Three charged spinless bosons on a sphere around a monopole

Three charged spinless bosons move on a continuous sphere of radius R = 3 bohr, pierced evenly by one flux quantum (all Landau levels, no Zeeman term). In units of R and ħ²/mR², and with kinetic momenta π, H = Σ½πᵢ² + ΣV over three pairs, with V = 3/r along the chord r. E is the lowest level with L = 3/2.

Bounds are rounded outwards (lower ones down, upper ones up); a tiny safety margin can shift even round values. Gaps come from the printed numbers.

Shells l = 1/2, 3/2, 5/2, 7/2, … have energies 0.25, 1.75, 4.25, 7.75, … This symmetry first occurs in the configuration (1/2)³, and has 1, 1, 1, 1, 1, 2, 2, … multiplets at kinetic energies 0.75, 2.25, 3.75, 4.75, 5.25, 6.25, 7.75, … So r ≤ 2 gives E ≥ 0.75 + 3 × 1.5 = 5.25.

In Legendre polynomials 1/r = ΣPₖ and r = 4/3 − (4/5)P₁ − (4/21)P₂ − … By exchange symmetry and angular momentum J, that state and the first of some other symmetries have these numbers of pairs.
pair | J | ⟨1/r⟩ = ⟨P₀⟩ + ⟨P₁⟩ + … | ⟨r⟩ | L = 3/2 | L = 1/2 | L = 5/2
(1/2)², symmetric | 1 | 1 + 1/9 = 10/9 | 56/45 | 3 | 1 | 1
(1/2)(3/2), symmetric | 1 | 1 − 2/9 + 1/5 = 44/45 | 464/315 | 0 | 2 | 0
(1/2)(3/2), symmetric | 2 | 1 + 2/5 + 1/25 = 36/25 | 176/175 | 0 | 0 | 2
For L = 3/2, first order is 0.75 + 3 × (3.33333), so E ≤ 10.751. Bazley's V ≥ Π(ΠV⁻¹Π)⁻¹Π, with Π projecting on this configuration, puts 1/⟨r⟩ for ⟨1/r⟩, giving 0.75 + 3 × (2.41071) ≈ 7.982, but the untouched levels start at 2.25, so only that much is proved.

Projecting V + c on all products under a kinetic cut leaves the others above cut − 3c. For example 1/(V + 12.5) ≈ 0.0659 − 0.00946P₁ − 0.00703P₂ − 0.00549P₃ − … Against Rayleigh–Ritz there, relative to the Coulomb shift 7.28:
cut | multiplets | c | lower | upper | gap | time
3.75 | 2 | 0 | 3.750 | 8.896 | 71% | 6 ms
6.25 | 5 | 0 | 6.250 | 8.345 | 29% | 10 ms
10.25 | 11 | 0.7 | 7.979 | 8.056 | 1.1% | 20 ms
17.25 | 25 | 3 | 7.997 | 8.038 | 0.56% | 50 ms
28.75 | 53 | 6.9 | 8.005 | 8.031 | 0.36% | 0.18 s
45.75 | 107 | 12.5 | 8.010 | 8.027 | 0.23% | 2.0 s
At the last cut c = 0 would give 8.003. Altogether 8.010 ≤ E ≤ 8.027. In the trial state's main configurations, the projected (and trial) state has weight 0.600 (0.592) in (1/2)³, 0.303 (0.306) in (1/2)²(3/2), 0.028 (0.030) in (3/2)³, 0.022 (0.024) in (1/2)²(5/2) and 0.021 (0.021) in (1/2)(3/2)², and its pairs average P₁ ≈ −0.253 (−0.255), P₂ ≈ −0.043 (−0.045) and P₃ ≈ 0.005 (0.005).

The same method encloses those other symmetries' lowest levels.
symmetry | first in | first order | lowest level | against E
L = 1/2 | (1/2)²(3/2) | 2.25 + 3 × (1.11111 + 1.95556) ≈ 11.450 | [9.917, 9.976] | 1.890 to 1.966 above
L = 5/2 | (1/2)²(3/2) | 2.25 + 3 × (1.11111 + 2.88000) ≈ 14.223 | [10.522, 10.553] | 2.495 to 2.543 above